A gap by homotopy, when a simple bound is too crude: 4 electrons in 5 orbitals of methylborane with its B–H7 bond stretched to 1.40 Å

Methylborane (CH₅B, SMILES CB), with its B–H7 bond stretched from 1.17 to 1.40 Å. Bond lengths in Å: C–B 1.56. We keep 4 electrons in 5 localized RHF/6-31G orbitals, and freeze the other 12. Filled in the mean field: 1 = σ(C–B), 2 = σ(B–H7). Empty: 3 = p(B), 4 = σ*(C–B), 5 = σ*(B–H7).
H = Σ h_pq E_pq + ½ Σ (pq|rs) (E_pq E_rs − δ_qr E_ps), where E_pq = a†_p↑ a_q↑ + a†_p↓ a_q↓. It is defined by these rounded integrals, in millihartree, with h_pq = h_qp and (pq|rs) = (qp|rs) = (rs|pq). Any others are small, and are set to zero.
h11 = −1928, h22 = −1687, h33 = −1369, h44 = −1040, h55 = −1140, h12 = −82, h13 = 2, h14 = 67, h15 = −32, h23 = 1, h24 = 46, h25 = −94, h34 = 6, h45 = 59
(11|11) = 656, (11|22) = 313, (11|33) = 409, (11|44) = 575, (11|55) = 350, (22|22) = 570, (22|33) = 378, (22|44) = 331, (22|55) = 547, (33|33) = 481, (33|44) = 416, (33|55) = 404, (44|44) = 550, (44|55) = 366, (55|55) = 565
(12|12) = 9, (13|13) = 25, (14|14) = 129, (15|15) = 15, (23|23) = 30, (24|24) = 17, (25|25) = 143, (34|34) = 32, (35|35) = 28, (45|45) = 22
(11|12) = 3, (11|13) = −1, (11|14) = 44, (11|15) = −11, (11|24) = −29, (11|25) = 76, (11|45) = −13, (22|12) = 12, (22|14) = −60, (22|15) = 26, (22|24) = 3, (22|25) = −47, (22|34) = 1, (22|45) = −12, (33|12) = 10, (33|13) = −1, (33|14) = −72, (33|15) = 4, (33|24) = −6, (33|25) = 85, (33|34) = 1, (33|45) = 3, (44|12) = 2, (44|13) = −1, (44|14) = 30, (44|15) = −9, (44|24) = −20, (44|25) = 78, (44|45) = −6, (55|12) = 9, (55|13) = −1, (55|14) = −68, (55|15) = 20, (55|24) = 3, (55|25) = −37, (55|34) = 1, (55|45) = −6
(12|14) = −10, (12|15) = 10, (12|24) = −9, (12|25) = 9, (12|45) = −11, (13|14) = −1, (13|23) = 15, (13|34) = −27, (13|35) = 13, (14|15) = −9, (14|23) = −1, (14|24) = −6, (14|25) = −24, (14|35) = −1, (14|45) = −8, (15|24) = −9, (15|25) = −4, (15|45) = −15, (23|34) = −15, (23|35) = 26, (24|25) = −7, (24|45) = 16, (25|45) = 6, (34|35) = −13

The aim is a proved window on the lowest singlet level, starting from an operator below H whose levels can be written down. The exact low levels and their states were computed first, by diagonalization. No proof relies on them, but they were used to pose the problem, and help to choose where to start, which bounds to try or keep and when to stop. A ket such as |2ud00⟩ is the normalized, spin-adapted configuration with those occupations n1, n2, …, where u and d are single electrons that raise and lower the running spin by ½ (Condon–Shortley phases, creators in orbital order). Numbers are shown rounded, so 0.00 need not be exactly zero, and bounds are rounded outwards. Any number whose inputs aren't all shown comes from unrounded values, and a list of the lowest or largest may stop within a tie.

Setting up
E₁ ≤ E₂ ≤ … are the levels of H on the 50 singlet configurations of 4 electrons.
Measure energies from ⟨22000|H|22000⟩ = 2h11 + 2h22 + (11|11) + (22|22) + 4(11|22) − 2(12|12) = −2·1928 − 2·1687 + 656 + 570 + 4·313 − 2·9 = −4770. The mean field of |22000⟩, F_pq = h_pq + Σ_r n_r [(pq|rr) − ½(pr|rq)], has F11 = −655, F22 = −500, F33 = 150, F44 = 626, F55 = 496, F12 = −67, F34 = 9 and F45 = 25, with the rest at most 1 in size.
The lowest diagonal energies:
  |22000⟩ at 0
  ⟨2ud00|H|2ud00⟩ = F33 − F22 − (22|33) + 2(23|23) = 150 + 500 − 378 + 2·30 = 332 (σ(B–H7) → p(B))
  ⟨u2d00|H|u2d00⟩ = F33 − F11 − (11|33) + 2(13|13) = 150 + 655 − 409 + 2·25 = 446 (σ(C–B) → p(B))
  |2u00d⟩ at 735, |ud200⟩ at 739

A trial state for E₁
Let ψ be the normalized lowest state in a trial space of selected configurations, with the mean μ (an upper bound), the residual r = (H − μ)ψ and the variance σ² = |r|². Select |22000⟩. Then μ = 0.0 and σ² = 41700. Adding a configuration f, with residual r and Δ = H_ff − μ, should lower μ by the second-order gain √(Δ²/4 + r²) − Δ/2 ≈ r²/Δ. Each addition cancels its share of σ², but brings new residuals.
Candidates to add:
  |20200⟩: r = 30, Δ = 899, gain 1, share 2%
  |20002⟩ (σ(B–H7)² → σ*(B–H7)²): r = 143, Δ = 1225, gain 16, share 49%
  |ud0ud⟩: r = 33, Δ = 1336, gain 0.81, share 3%
  |02020⟩ (σ(C–B)² → σ*(C–B)²): r = 129, Δ = 1726, gain 9.6, share 40%
Add |20002⟩ and |02020⟩, the best two of these for μ. Then μ = −25.8 and σ² = 4980. If the first level is E and the second is at least β > μ, then ⟨(H − E)(H − β)⟩ ≥ 0 gives Temple's bound E ≥ μ − σ²/(β − μ), whose last term is the loss.

Dropping every square
For any occupations ν, put ρ_pp = n_p − ν_p and, for p < q, ρ_pq = E_pq + E_qp. With a and b running over these pairs, H = c + Σ u_a ρ_a + W, where W = ½ Σ (a|b) ρ_a ρ_b and u_pq = h_pq + Σ_r [ν_r (pq|rr) − ½(pr|rq)]. Any part of W with a positive definite matrix is a sum of squares and can be dropped, as in Onsager's argument.
Take ν from |22000⟩, so that u_pq = F_pq + ½ Σ_r (ν_r − 1)(pr|rq):
  u11 = −655 + ½(656 + 9 − 25 − 129 − 15) = −407
  u22 = −500 + ½(9 + 570 − 30 − 17 − 143) = −305.5
  u33 = 150 + ½(25 + 30 − 481 − 32 − 28) = −93
  u44 = 626 + ½(129 + 17 − 32 − 550 − 22) = 397
  u55 = 496 + ½(15 + 143 − 28 − 22 − 565) = 267.5
  u14 = 0 + ½(44 − 9 + 27 − 30 + 15) = 23.5
  u25 = 1 + ½(10 − 47 − 26 − 16 + 37) = −20
  u12 = −62, u13 = 1, u15 = −13.5, u23 = 1, u24 = 12, u34 = 8, u45 = 29.5
There W has the mean ½ Σ (pq|pq)⟨ρ_pq²⟩ = 25 + 129 + 15 + 30 + 17 + 143 = 359, so c = −359. The matrix (a|b) is positive definite, by an exact check, so W ≥ 0. That leaves the one-electron operator 1066 + Σ u_pq E_pq. Rotating the orbitals to diagonalize u turns its diagonal into −437.9, −276.4, −93.1, 404.1 and 262.3. The lowest fillings in this sector:
  22000, one singlet: 1066 − 2·437.9 − 2·276.4 = −362.6
  21100, one singlet: −362.6 + 276.4 − 93.1 = −179.3
  12100, one singlet: −362.6 + 437.9 − 93.1 = −17.8
  20200, one singlet: −362.57 + 2·276.41 − 2·93.13 = 3.99
  11200, one singlet: −362.6 + 437.9 + 276.4 − 2·93.1 = 165.5
  21001, one singlet: −362.57 + 276.4 + 262.34 = 176.2
So E₁ ≥ −363, E₂ ≥ −180, E₄ ≥ 3 and E₅ ≥ 165. With β = −180, which isn't above μ, there's no bound yet.

Putting the squares back gradually
Call that one-electron operator B. As V = H − B ≥ 0, every level of H(s) = B + sV rises with s. So start from a level of B that is high enough, and raise s, so that the level below rises towards it. A lower bound on that level there holds for all larger s, which leaves one level fewer to follow (Goerisch's and Plum's homotopy).
The eigenvalues θ₁ ≤ θ₂ ≤ … of H in a trial space of selected configurations (Ritz values) bound the levels from above. Their unit vectors φ_k, with the largest coefficient positive, have residuals r_k = (H − θ_k)φ_k outside that space. Lehmann's bound is Temple's for m states at once. If level m + 1 is at least β > θ_m, then levels 1 to m are at least the eigenvalues, in order, of the matrix L_kl = θ_k δ_kl − r_k·r_l/√((β − θ_k)(β − θ_l)). For every s, select the 44 configurations with at most three electrons moved from |22000⟩. Each bound is L's top eigenvalue. At each stage, scan all the remaining s up to 1, in steps of 0.02, and take the one with the highest bound plus 15s, which favours long steps. The rows show that s, up to two others near it and the one nearest the estimate. The homotopy was run from each of B's levels 3 to 8, in each of two trial spaces. The run below was picked, among those of at most four stages that raise s at least twice, for a wide gap at a low cost. A run with more stages reached β = 140 (computed).
At s = 0, θ₄ = 4 belongs to 0.81|20200⟩ + 0.55|ud200⟩ + …, in which ⟨V⟩ = 754. So it should reach β = 165 near s = 161/754 = 0.21. From the scan:
  s = 0.12: θ₄ = 93.2, L44 = 93.17 − 131/71.8 = 91.3, level 4 ≥ 91
  s = 0.18: θ₄ = 136.7, L44 = 136.7 − 317/28.3 = 125.5, level 4 ≥ 125
  s = 0.2: θ₄ = 151.0, L44 = 151.0 − 393/14.0 = 122.9, level 4 ≥ 122
  s = 0.22: θ₄ = 165.3, too far
Take s = 0.18, so E₄ ≥ 125.
At s = 0.18, θ₃ = 74 belongs to 0.90|u2d00⟩ + 0.44|2ud00⟩ + …, in which ⟨V⟩ = 500. So it should reach β = 125 near s = 0.18 + 51/500 = 0.28. From the scan:
  s = 0.18: θ₃ = 74.2, L33 = 74.2 − 0.103/50.8 = 74.2, level 3 ≥ 74
  s = 0.26: θ₃ = 113.9, L33 = 113.9 − 2.23/11.1 = 113.7, level 3 ≥ 113
  s = 0.28: θ₃ = 123.7, L33 = 123.659 − 3.599/1.341 = 120.975, level 3 ≥ 120
Take s = 0.28, so E₃ ≥ 120.
At s = 0.28, θ₂ = −52 belongs to 0.89|2ud00⟩ − 0.44|u2d00⟩ + …, in which ⟨V⟩ = 436. So it should reach β = 120 near s = 0.28 + 172/436 = 0.67. From the scan:
  s = 0.52: θ₂ = 49.4, L22 = 49.36 − 108/70.6 = 47.8, level 2 ≥ 47
  s = 0.58: θ₂ = 73.5, L22 = 73.5 − 176/46.5 = 69.7, level 2 ≥ 69
  s = 0.64: θ₂ = 97.2, L22 = 97.2 − 270/22.8 = 85.4, level 2 ≥ 85
  s = 0.68: θ₂ = 112.8, L22 = 112.81 − 349.8/7.19 = 64.2, level 2 ≥ 64
Take s = 0.64, so E₂ ≥ 85.

Closing the window on E₁
With β = 85, E₁ ≥ −25.8 − 4980/111 = −71. From here, aim for a window of at most 2 on E₁.

Improving the trial state for E₁
The largest |r| are 32 on |ud0ud⟩, 27 on |20200⟩ and 25 on |00022⟩. Totals above each cut:
  above 30: one configuration, gain 0.77, share 21%
  above 20: five configurations, gain 2.7, share 67%
  above 10: 12 configurations, gain 3.7, share 99%
  above 2: 19 configurations, gain 3.7, share 99.7%
This step's goal is to bring the window on E₁ below 1.8. Of the cuts on |r| that were tried (30, 20, 10 and 5), take the highest that meets the goal. Add all above 5, and then any whose new residuals are above it, which takes the trial space from three to 19 configurations. Then μ = −29.21 and σ² = 75.3. So E₁ ≥ −29.207 − 75.3/114 = −29.87.

Result
So E₁ lies in [−29.87, −29.2], a window of 0.67. Diagonalization gives E₁ = −29.258 and E₂ = 231 (computed).

A second case: two C–H σ bonds of methylborane with its C–H5 bond stretched to 2.55 Å

Methylborane (CH₅B, SMILES CB), with its C–H5 bond stretched from 1.09 to 2.55 Å. Bond lengths in Å: C–H3 1.09. We keep 4 electrons in 4 localized RHF/cc-pVDZ orbitals, and freeze the other 12. Filled in the mean field: 1 = σ(C–H3), 2 = σ(C–H5). Empty: 3 = σ*(C–H5), 4 = σ*(C–H3).
Now H has these integrals:
h11 = −1967, h22 = −1266, h33 = −1301, h44 = −1078, h12 = −9, h13 = −17, h14 = −92, h23 = −207, h24 = −37, h34 = −58
(11|11) = 697, (11|22) = 285, (11|33) = 385, (11|44) = 636, (22|22) = 391, (22|33) = 398, (22|44) = 279, (33|33) = 472, (33|44) = 380, (44|44) = 635
(12|12) = 14, (13|13) = 25, (14|14) = 152, (23|23) = 157, (24|24) = 10, (34|34) = 21
(11|12) = −17, (11|13) = −9, (11|14) = 9, (11|23) = 131, (11|24) = 29, (11|34) = −5, (22|12) = 13, (22|13) = 14, (22|14) = 44, (22|23) = −38, (22|24) = −5, (22|34) = 9, (33|12) = 11, (33|13) = 11, (33|14) = 86, (33|23) = 38, (33|24) = −2, (44|12) = −17, (44|13) = −8, (44|14) = −10, (44|23) = 129, (44|24) = 27, (44|34) = −8
(12|13) = 18, (12|14) = 15, (12|23) = 1, (12|24) = 5, (12|34) = 12, (13|14) = 7, (13|23) = 2, (13|24) = 10, (13|34) = 19, (14|23) = 42, (14|24) = −11, (14|34) = −5, (23|24) = 11, (23|34) = −11, (24|34) = 11

The aim is a proved window on the lowest singlet level, starting from an operator below H whose levels can be written down. Again the exact levels and states were used to pose the problem, and help to choose where to start, which bounds to try or keep and when to stop.

Setting up
E₁ ≤ E₂ ≤ … are the levels of H on the 20 singlet configurations of 4 electrons.
Measure energies from ⟨2200|H|2200⟩ = 2h11 + 2h22 + (11|11) + (22|22) + 4(11|22) − 2(12|12) = −2·1967 − 2·1266 + 697 + 391 + 4·285 − 2·14 = −4266. The mean field of |2200⟩ has F11 = −714, F22 = −319, F33 = 83, F44 = 590, F12 = −13 and F34 = −68, with the rest at most 1 in size.
The lowest diagonal energies:
  |2200⟩ at 0
  ⟨2ud0|H|2ud0⟩ = F33 − F22 − (22|33) + 2(23|23) = 83 + 319 − 398 + 2·157 = 318 (σ(C–H5) → σ*(C–H5))
  ⟨2020|H|2020⟩ = 2F33 − 2F22 + (22|22) + (33|33) − 4(22|33) + 2(23|23) = 2·83 + 2·319 + 391 + 472 − 4·398 + 2·157 = 389 (σ(C–H5)² → σ*(C–H5)²)
  ⟨u2d0|H|u2d0⟩ = F33 − F11 − (11|33) + 2(13|13) = 83 + 714 − 385 + 2·25 = 462 (σ(C–H3) → σ*(C–H5))
  |ud20⟩ at 586, |2u0d⟩ at 650

A trial state for E₁
Select |2200⟩. Then μ = 0.0 and σ² = 54850.
Candidates to add:
  |2020⟩: r = 157, Δ = 389, gain 55, share 45%
  |uudd⟩: r = 55.4, Δ = 1154, gain 2.7, share 6%
  |udud⟩: r = −52, Δ = 880, gain 3.1, share 5%
  |0202⟩ (σ(C–H3)² → σ*(C–H3)²): r = 152, Δ = 1700, gain 13, share 42%
Add |2020⟩ and |0202⟩, the best two of these for μ. Then μ = −67.1 and σ² = 11800.

Dropping every square
Take ν from |2200⟩, so that u_pq = F_pq + ½ Σ_r (ν_r − 1)(pr|rq):
  u11 = −714 + ½(697 + 14 − 25 − 152) = −447
  u22 = −319 + ½(14 + 391 − 157 − 10) = −200
  u33 = 83 + ½(25 + 157 − 472 − 21) = −72.5
  u44 = 590 + ½(152 + 10 − 21 − 635) = 343
  u23 = −1 + ½(18 − 38 − 38 − 11) = −35.5
  u12 = −10.5, u13 = −6, u14 = 2.5, u24 = −2, u34 = −55
There W has the mean ½ Σ (pq|pq)⟨ρ_pq²⟩ = 25 + 152 + 157 + 10 = 344, so c = −344. The rounded matrix (a|b) is positive definite, by an exact check, once 0.5 is added to each (pq|pq) with p < q. As ρ_pq² ≤ 4, this shows that W ≥ −½·0.5·4·6 = −6. That leaves the one-electron operator 944 + Σ u_pq E_pq. Rotating the orbitals to diagonalize u turns its diagonal into −447.6, −209.1, −70.0 and 350.2. The lowest fillings in this sector:
  2200, one singlet: 944 − 2·447.6 − 2·209.1 = −369.4
  2110, one singlet: −369.4 + 209.1 − 70.0 = −230.3
  2020, one singlet: −369.4 + 2·209.1 − 2·69.97 = −91.1
  1210, one singlet: −369.4 + 447.6 − 70.0 = 8.2
  1120, one singlet: −369.43 + 447.6 + 209.12 − 2·69.97 = 147.35
  2101, one singlet: −369.4 + 209.1 + 350.2 = 189.9
So E₁ ≥ −370, E₂ ≥ −231, E₄ ≥ 8 and E₅ ≥ 147. With β = −231, which isn't above μ, there's no bound yet.

Putting the squares back gradually
For every s, select the 19 configurations with at most three electrons moved from |2200⟩. The homotopy was run from each of B's levels 3 to 8, in each of two trial spaces. The run below was picked, among those of at most four stages that raise s at least twice, for a wide gap at a low cost.
At s = 0, θ₄ = 8 belongs to 0.96|u2d0⟩ − 0.26|ud20⟩ + …, in which ⟨V⟩ = 399. So it should reach β = 147 near s = 139/399 = 0.35. From the scan:
  s = 0.32: θ₄ = 130.1, L44 = 130.1 − 27.3/16.9 = 128.5, level 4 ≥ 128
  s = 0.34: θ₄ = 137.5, L44 = 137.46 − 33.0/9.54 = 134.0, the other entries lift the top eigenvalue to 134.8, level 4 ≥ 134
  s = 0.36: θ₄ = 144.7, L44 = 144.74 − 39.75/2.26 = 127.2, the other entries lift the top eigenvalue to 132.9, level 4 ≥ 132
Take s = 0.34, so E₄ ≥ 134.
At s = 0.34, θ₃ = 60 belongs to 0.96|2020⟩ + 0.18|20ud⟩ + …, in which ⟨V⟩ = 501. So it should reach β = 134 near s = 0.34 + 74/501 = 0.49. From the scan:
  s = 0.34: θ₃ = 59.5, L33 = 59.5 − 2146/74.5 = 30.7, level 3 ≥ 30
  s = 0.36: θ₃ = 69.6, L33 = 69.6 − 2390/64.4 = 32.5, level 3 ≥ 32
  s = 0.48: θ₃ = 133.5, L33 = 133.50235 − 3864/0.49765 = −7631, the other entries lift the top eigenvalue to 23.6, level 3 ≥ 23
Take s = 0.36, so E₃ ≥ 32.
At s = 0.36, θ₂ = −35 belongs to 0.97|2ud0⟩ − 0.15|2200⟩ + …, in which ⟨V⟩ = 510. So it should reach β = 32 near s = 0.36 + 67/510 = 0.49. From the scan:
  s = 0.36: θ₂ = −35.1, L22 = −35.1 − 1.76/67.1 = −35.1, level 2 ≥ −36
  s = 0.4: θ₂ = −14.9, L22 = −14.9 − 2.96/46.9 = −15.0, level 2 ≥ −15
  s = 0.48: θ₂ = 23.6, L22 = 23.6 − 85.7/8.40 = 13.4, level 2 ≥ 13
  s = 0.5: θ₂ = 32.9, too far
Take s = 0.48, so E₂ ≥ 13.

Closing the window on E₁
With β = 13, E₁ ≥ −67.1 − 11800/80.1 = −215. From here, aim for a window of at most 5 on E₁.

Improving the trial state for E₁
The largest |r| are 62 on |0022⟩, 49 on |20ud⟩ and 42 on |udud⟩. Totals above each cut:
  above 50: one configuration, gain 1.8, share 33%
  above 30: five configurations, gain 10, share 87%
  above 10: nine configurations, gain 11, share 99%
  above 2: 14 configurations, gain 11, share 99.98%
This step's goal is to bring the window on E₁ below 4.6. Of the cuts on |r| that were tried (50, 30, 20 and 10), take the highest that meets the goal. Add all above 10, and then any whose new residuals are above it, which takes the trial space from three to 15 configurations. Then μ = −78.79 and σ² = 183. So E₁ ≥ −78.79 − 183/91.8 = −80.79.

Result
So E₁ lies in [−80.79, −78.79], a window of 2. Diagonalization gives E₁ = −78.987 and E₂ = 236 (computed).